Frustrating spins 1/2 on a pair of butterflies linked at the wing tips

All 8 sites have spin s = 1/2. H = Σ J Sᵢ·Sⱼ over 12 bonds:
J = 1 on 1–2, 2–3, 2–4, 5–6, 5–7, 5–8
J = −1 on 3–7, 4–8
J = x on 1–3, 1–4, 6–7, 6–8
As x rises from 0, bound the first point x* at which the ground state's total spin changes.

Bounds are rounded outwards (lower ones down, upper ones up), and the intercepts and slopes of the states' lines are rounded up. Percentages come from the printed bounds.

Write H = A + xB. For x ≤ 0, Lieb–Mattis applies to the sublattices {1,3,4,6,7,8} and {2,5}, of spins 6×1/2 = 3 and 2×1/2 = 1, so S = 2. Let E be the lowest energy with S = 2, and F that of the other 4 sectors. Certified diagonalization (<0.1 s) gives, at x = 0:
S | multiplets | energy ≥ | slope ⟨B⟩ ≤
0 | 14 | −2.298 | 0.509
1 | 28 | −2.538 | 0.422
2 | 20 | −2.896 | 0.991
3 | 7 | −1.001 | 1.001
4 | 1 | 0.999 | 1.001

Split B into solvable pieces, with S(…) summing spins:
  S₁·S(3,4) ≥ −(1/2)×(1 + 1) = −1; likewise S₆·S(7,8)
So B ≥ −2×1 = −2. By Weyl, F ≥ −2.538 − 2x while E's state at x = 0 gives E ≤ −2.895 + 0.991x, so x* ≥ 0.357/2.991 ≥ 0.119.

E and F are concave, so they lie above their chords and below their states' lines ⟨A⟩ + x⟨B⟩. The spin holds while one of E's lines is under F's chords, and has changed once one of F's lines is under E's chords. A coarse scan first finds the spin changed at x = 0.5, so start there.
x = 0.5: E ≥ −2.404 with line −2.888 + 0.972x, and F ≥ −2.694 (S = 0) with line −1.772 − 1.84x.
  −2.895 + 0.991x minus F's chord is −0.357 at 0 and 0.2945 at 0.5, so x* ≥ 0.5×0.357/0.6515 ≥ 0.27.
  −1.772 − 1.84x minus E's chord is 1.124 at 0 and −0.288 at 0.5, so x* ≤ 0.5×1.124/1.412 ≤ 0.40.
x = 0.3: E ≥ −2.599 with line −2.893 + 0.984x, and F ≥ −2.475 (S = 1) with line −2.475 + 0.004x.
  [0, 0.3] is safe: at worst, at 0.3, −2.597 < −2.475.
  −2.893 + 0.984x minus F's chord is −0.1228 at 0.3 and 0.293 at 0.5, so x* ≥ 0.3 + 0.2×0.1228/0.4158 ≥ 0.359.
  −1.772 − 1.84x minus E's chord is 0.275 at 0.3 and −0.288 at 0.5, so x* ≤ 0.3 + 0.2×0.275/0.563 ≤ 0.398.
x = 0.42: E ≥ −2.482 with line −2.891 + 0.978x, and F ≥ −2.549 (S = 0) with line −1.8 − 1.78x.
  −2.891 + 0.978x minus F's chord is −0.1226 at 0.3 and 0.06876 at 0.42, so x* ≥ 0.3 + 0.12×0.1226/0.19136 ≥ 0.376.
  −1.8 − 1.78x minus E's chord is 0.265 at 0.3 and −0.0656 at 0.42, so x* ≤ 0.3 + 0.12×0.265/0.3306 ≤ 0.397.
x = 0.39: E ≥ −2.5105 with line −2.8924 + 0.9796x, and F ≥ −2.4954 (S = 0) with line −1.8157 − 1.7424x.
  [0.3, 0.39] is safe: at worst, at 0.39, −2.510 < −2.496.
  −2.8924 + 0.9796x minus F's chord is −0.014956 at 0.39 and 0.068032 at 0.42, so x* ≥ 0.39 + 0.03×0.014956/0.082988 ≥ 0.3954.
  −1.8157 − 1.7424x minus E's chord is 0.015264 at 0.39 and −0.065508 at 0.42, so x* ≤ 0.39 + 0.03×0.015264/0.080772 ≤ 0.3957.

So 0.3954 ≤ x* ≤ 0.3957. The width is 0.076% of the lower end, and Weyl's bound reached 30% of that end. To first order in x, S = 1 would cross at (−2.538 + 2.896)/(0.991 − 0.422) ≈ 0.629. Classical spins start to cant near 0.333. Further diagonalization finds a ground state with S = 0 at x = 0.397, 0.5, 1, 1.5, 2, 3, 5 and 10.